Building a superpotential for a charge screened by a Gaussian cloud, one function at a time

In the continuum in three dimensions, H = −½∇² + V(r) in atomic units, with V(r) = −erfc(0.005r)/r. Bound the lowest level E with ℓ = 0 and with ℓ = 1 by factorizing H. Errors are relative to the binding energy.

Bounds are rounded outwards (lower ones down, upper ones up). Errors come from the printed numbers, unless stated otherwise; those marked "under" are worst cases, rounded up.

For ℓ = 0 and any φ(r), let A = d/dr − 1/r + φ. On reduced radial functions H = ½A†A + L, where L = V + ½(φ′ + 2φ/r − φ²), so E ≥ inf L (Barta), as A†A ≥ 0. If the solution of Au = 0 has a finite norm and energy, it gives the upper bound ⟨L⟩. Maximizing inf L is a convex problem. Of 27 candidate terms, each step adds the one that does best and can be rounded and proved in interval arithmetic, with near ties going to the shorter formula. A few of the others, picked by rank, are compared with it, using unrounded and uncertified optima. The tables give each step's bounds, L at a few radii, and the time to round and prove the lower bound. Errors are measured from the middle of the node count's interval.

1. Alone, a constant leaves an error of 1.1%. Using 1/(5 + r) instead would make it 15 times as large, and using e^(−0.2r) instead would make it 18 times as large. With φ = 1, L = 1/r − 0.5 − erfc(0.005r)/r ≥ −0.5, tightest at r = ∞. Here u = r exp(−r).
2. Adding 1/(5 + r) removes 92% of the error. That gain would be 99% as large with e^(−0.2r), 54% with 1/r and under 1% with r e^(−r). With φ = 0.9947 + 0.032/(5 + r), L = 0.9947/r − 0.494714045 − erfc(0.005r)/r + 0.032/(r(5 + r)) − 0.0318304/(5 + r) − 0.016512/(5 + r)² ≥ −0.49481, tightest at r ≈ 0.94. Here u = r (5 + r)^(−0.032) exp(−0.9947r).
3. Adding r/(25 + r²) removes 95% of the error. That gain would be 99% as large with r e^(−0.2r), 87% with r/√(4 + r²) and under 1% with 1/r. With φ = 0.9943 + 0.0291/(5 + r) + 0.02227r/(25 + r²), L = 0.9943/r − 0.494316245 − erfc(0.005r)/r + 0.0291/(r(5 + r)) − 0.02893413/(5 + r) + 0.033405/(25 + r²) − 0.022143061r/(25 + r²) − 0.014973405/(5 + r)² − 0.000648057r/((5 + r)(25 + r²)) − 0.02251797645r²/(25 + r²)² ≥ −0.494381, tightest at r ≈ 0.62 and 2.5.
4. Adding r e^(−r²) removes 61% of the error. That gain would be 97% as large with r/(1 + r²). With φ = 0.9943 + 0.0286/(5 + r) + 0.02302r/(25 + r²) + 0.00011r e^(−r²), φ′ = −0.0286/(5 + r)² − 0.02302(5 + r)(r − 5)/(25 + r²)² + 0.00011(1 − 2r²)e^(−r²) and L ≥ −0.4943671, tightest at r ≈ 0.30, 0.97 and 2.6.

A validated node count gives −0.494358246 < E < −0.494358245.
step | lower | error | upper | error | L(0.2) | L(0.66) | L(1.3) | L(2.4) | L(5) | time
1 | −0.5 | 1.1% | −0.4943582451 | under 2×10⁻⁷% | −0.4944 | −0.4944 | −0.4944 | −0.4944 | −0.4944 | 7 ms
2 | −0.49481 | 0.091% | −0.49435801 | 0.000048% | −0.49153 | −0.49468 | −0.49471 | −0.49408 | −0.49284 | 40 ms
3 | −0.494381 | 0.0046% | −0.4943582425 | 6.1×10⁻⁷% | −0.494157 | −0.494380 | −0.494361 | −0.494380 | −0.494055 | 60 ms
4 | −0.4943671 | 0.0018% | −0.4943582427 | under 7×10⁻⁷% | −0.4943601 | −0.4943643 | −0.4943631 | −0.4943650 | −0.494072 | 0.1 s

Refitting without one term multiplies the final unrounded error by 180 (a constant), 660 (1/(5 + r)), 37 (r/(25 + r²)) and 2.5 (r e^(−r²)).

For ℓ = 1, L = V + ½(φ′ + 4φ/r − φ²).

1. Alone, a constant leaves an error of 4.7%. Using 1/(20 + r) instead would make it 1.9 times as large, and using e^(−0.05r) instead would make it 2.2 times as large. With φ = 0.5, L = 1/r − 0.125 − erfc(0.005r)/r ≥ −0.125, tightest at r = ∞. Here u = r² exp(−0.5r).
2. Adding 1/(20 + r) removes 96% of the error. That gain would be 99% as large with e^(−0.05r). With φ = 0.489 + 0.26/(20 + r), L = 0.978/r − 0.1195605 − erfc(0.005r)/r + 0.52/(r(20 + r)) − 0.12714/(20 + r) − 0.1638/(20 + r)² ≥ −0.1196, tightest at r ≈ 3.7. Here u = r² (20 + r)^(−0.26) exp(−0.489r).
3. Adding r/(400 + r²) removes 97% of the error. That gain would be 99.7% as large with r e^(−0.0025r²). With φ = 0.4886 + 0.233/(20 + r) + 0.1774r/(400 + r²), L = 0.9772/r − 0.11936498 − erfc(0.005r)/r + 0.466/(r(20 + r)) − 0.1138438/(20 + r) + 0.4435/(400 + r²) − 0.08667764r/(400 + r²) − 0.1436445/(20 + r)² − 0.0413342r/((20 + r)(400 + r²)) − 0.19313538r²/(400 + r²)² ≥ −0.1193664, tightest at r ≈ 3.1 and 8.2.

A validated node count gives −0.119359515 < E < −0.119359513.
step | lower | error | upper | error | L(1) | L(2.8) | L(4.7) | L(7.3) | L(10) | time
1 | −0.125 | 4.7% | −0.1193595140 | under 9×10⁻⁷% | −0.1194 | −0.1194 | −0.1194 | −0.1194 | −0.1194 | 5 ms
2 | −0.1196 | 0.20% | −0.11935898 | 0.00045% | −0.11758 | −0.11952 | −0.11954 | −0.11920 | −0.11881 | 30 ms
3 | −0.1193664 | 0.0058% | −0.1193595129 | under 2×10⁻⁶% | −0.119196 | −0.1193655 | −0.1193626 | −0.1193654 | −0.1193602 | 60 ms

These factorizations alone put the excitation energy between 0.374991 and 0.375008.